Delsarte–Yudin bounds for 82 particles on the sphere S³ with the Coulomb repulsion 1/r

N = 82 classical particles lie on the unit sphere in ℝ⁴, and r is the chord between two. The energy E sums 1/r over all 3321 pairs, and E₀ is its minimum.

Bounds are rounded outwards (lower ones down, upper ones up). Gaps come from the printed bounds, and shares of the gap are rounded so that they add up.

With t = x·y = 1 − r²/2, a pair has f(t) = 1/(2 − 2t)^(1/2). The zonal polynomials of S³ are P₁ = t, P₂ = (4t² − 1)/3, P₃ = 2t³ − t, P₄ = (16t⁴ − 12t² + 1)/5, P₅ = (16t⁵ − 16t³ + 3t)/3, P₆ = (64t⁶ − 80t⁴ + 24t² − 1)/7, P₇ = 16t⁷ − 24t⁵ + 10t³ − t, … By the addition theorem, each structure factor S_k = 1 + (1/41) Σ_pairs P_k(t) is a sum of squares. For h = Σ c_k P_k,
E = 3362 c₀ − 41 h(1) + Σ_pairs (f − h) + 41 Σ_(k≥1) c_k S_k,
so E₀ ≥ 3362 c₀ − 41 h(1) if h ≤ f and c₁, c₂, … ≥ 0.

Where should h touch f? The uniform moments are ⟨t^j⟩ = 0, 1/4, 0, 1/8, 0, 5/64, 0, 7/128, 0, … If S₁ to S_m vanished, a particle's 81 partners would have Σ t^j = 82⟨t^j⟩ − 1 = −1, 39/2, −1, 37/4, −1, 173/32, −1, 223/64, −1, … up to j = m. Rule m, the Gauss or Radau quadrature for these sums, puts w partners at each root t of a polynomial. As f's derivatives are nonnegative, its Hermite interpolant there is an h ≤ f. Each has c_k ≥ 0, and proves E₀ ≥ 41 Σ w f. The last column is the rule's own 1 + Σ w P_(m+1)(t), which no real configuration can make negative. All entries are calculated from the unrounded t and w.
m | polynomial | t (w) | f(t) | lower bound | S_(m+1)
1 | 81t + 1 | −0.012 (81) | 0.7028 | 2333 | −26
2 | (t + 1)(160t − 37) | −1 (16.03), 0.231 (64.97) | 0.5000, 0.8065 | 2476 | −28
3 | 154t² + 6t − 37 | −0.510 (39.91), 0.471 (41.09) | 0.5754, 0.9723 | 2579.5 | −14
4 | (t + 1)(222t² − 62t − 37) | −1 (5.64), −0.292 (44.49), 0.571 (30.87) | 0.5000, 0.6221, 1.080 | 2616.9 | −15
5 | 68t³ + 6t² − 32t − 1 | −0.716 (19.59), −0.031 (39.77), 0.659 (21.64) | 0.5397, 0.6964, 1.211 | 2643.9 | −9.0
6 | (t + 1)(496t³ − 126t² − 186t + 21) | −1 (2.57), −0.557 (25.84), 0.108 (35.32), 0.702 (17.26) | 0.5000, 0.5668, 0.7488, 1.296 | 2654.9 | −8.7
7 | 416t⁴ + 80t³ − 282t² − 30t + 21 | −0.820 (10.39), −0.348 (27.67), 0.240 (29.13), 0.736 (13.81) | 0.5241, 0.6090, 0.8113, 1.375 | 2661.69 | −4.7
8 | (t + 1)(560t⁴ − 64t³ − 336t² + 24t + 21) | −1 (1.29), −0.711 (14.77), −0.230 (27.13), 0.306 (25.47), 0.749 (12.34) | 0.5000, 0.5407, 0.6375, 0.8486, 1.413 | 2663.87 | −2.8
9 | 144t⁵ + 80t⁴ − 112t³ − 48t² + 15t + 3 | −0.896 (4.79), −0.597 (16.08), −0.154 (25.04), 0.336 (23.3), 0.754 (11.79) | 0.5135, 0.5596, 0.6583, 0.8679, 1.427 | 2664.47 | 2.5
At m = 10, the rule has a root outside (−1, 1). Rule 9 has S₁₁ = 8.1, S₁₂ = −1.1, S₁₃ = −3.8, S₁₄ = 2.0, S₁₅ = 0.59.

For an explicit h of degree 6, round the nodes to −1, −0.6, −0.6, 0.1, 0.1, 0.7, 0.7 (doubled where h is tangent). Calculated unrounded and shown to 4 decimals, f's divided differences are
order 0: 0.5, 0.559, 0.559, 0.7454, 0.7454, 1.291, 1.291
order 1: 0.1475, 0.1747, 0.2662, 0.4141, 0.9094, 2.1517
order 2: 0.0679, 0.1307, 0.2113, 0.8255, 2.0704
order 3: 0.0571, 0.1151, 0.4725, 2.0749
order 4: 0.0527, 0.2749, 1.2326
order 5: 0.1308, 0.7366
order 6: 0.3564
h = 0.5 + 0.1475(t + 1) + 0.0679(t + 1)(t + 0.6) + 0.0571(t + 1)(t + 0.6)² + 0.0527(t + 1)(t + 0.6)²(t − 0.1) + 0.1308(t + 1)(t + 0.6)²(t − 0.1)² + 0.3564(t + 1)(t + 0.6)²(t − 0.1)²(t − 0.7)
= 0.7065 + 0.364t + 0.2357t² + 0.0585t³ + 0.2179t⁴ + 0.5941t⁵ + 0.3564t⁶
= 0.8205 + 0.5789 P₁ + 0.4497 P₂ + 0.3263 P₃ + 0.2073 P₄ + 0.1114 P₅ + 0.039 P₆.
Here f − h = (t + 1)(t + 0.6)²(t − 0.1)²(t − 0.7)² f⁽⁷⁾(ξ)/5040 ≥ 0, h(1) = 2.533 and E₀ ≥ 2654.

Rule 9 violates S₁₂ ≥ 0. Linear programs go further, with h ≤ f proved in interval arithmetic.
degree | k > 9 held at S_k ≈ 0 | nearest shells t (w) with w ≥ 0.01, uncertified | lower bound | next S_k ≤ −0.002 (k ≤ 28) | seconds
12 | 12 | −0.149 (24.8), 0.337 (23.2), 0.754 (11.78) | 2664.48 | S₁₃ = −4.6 | 0.1
13 | 12, 13 | −0.068 (17.93), 0.35 (21.85), 0.756 (11.63) | 2664.589 | S₁₄ = −2.5 | 0.09
14 | 12, 13, 14 | 0.02 (12.95), 0.362 (20.35), 0.756 (11.53) | 2664.651 | S₁₅ = −2.9 | 0.1
15 | 12, 13, 14, 15 | 0.127 (11.29), 0.38 (17.56), 0.757 (11.41) | 2664.710 | S₁₆ = −1.1 | 0.1
28 | 12, 13, 14, 15, 16, 19, 20, 23, 24, 25 | 0.165 (11.43), 0.389 (16.14), 0.757 (11.37) | 2664.727 | – | 0.2

The best of 1000 numerical descents has, numerically, 53 kinds of site, with t from −1 to 0.832. Its verified energy gives 2664.727 ≤ E₀ ≤ 2665.509. Random positions average 2819.0, so the correlation energy (the amount that the upper bound saves) is 153.5. Relative to the correlation energy, the gap is 217% at degree 1, 123% at 2, 56% at 3, 32% at 4, 14% at 5, 6.9% at 6, 2.5% at 7, 1.1% at 8, 0.68% at 9, 0.67% at 12, 0.60% at 13, 0.56% at 14, 0.52% at 15 and 0.51% at 28.

Of the remaining gap of 0.782, Σ (f − h) supplies 50.6% (all shares are uncertified, and from unrounded values). Here the trial's pairs are assigned to the relaxed optimum's nearest shell in t, for the first 7 of 10:
r | partners, relaxed | partners, trial | share of gap
0.696 | 11.4 | 11.8 | 45.5%
1.106 | 16.1 | 15.15 | 4.9%
1.292 | 11.4 | 12.71 | 0.2%
1.536 | 18.1 | 12.07 | under 0.1%
1.609 | 3.36 | 10.49 | under 0.1%
1.730 | 7.85 | 6.15 | under 0.1%
1.842 | 8.31 | 4.83 | under 0.1%
The S_k supply 49.4%, with 19.1% from those that the next table leaves out. Forbidding P_k at degree 28 adds the last column to the relative gap. A 0 means zero within the solvers' tolerance.
k | c_k | relaxed S_k | trial S_k | share of gap | loss
1 | 0.606 | 0 | 3.1×10⁻⁷ | under 0.1% | 515%
2 | 0.502 | 0 | 0.00016 | 0.4% | 186%
7 | 0.0637 | 0 | 0.015 | 5.2% | 5.6%
8 | 0.0263 | 0 | 0.036 | 4.9% | 1.5%
9 | 0.00676 | 0 | 0.25 | 9.0% | 0.26%
10 | 0 | 4.2 | 5.2 | 0% | 0
11 | 0 | 4.0 | 1.3 | 0% | 0
12 | 0.00186 | 0 | 1.1 | 10.8% | 0.042%

No slack term can exceed the gap, so a ground state has every r ≥ 0.29 (by interval bounds on the last f − h; the trial's least is 0.580) and S₁ ≤ 0.782/(41c₁) ≤ 0.032, or |Σx| ≤ 1.7.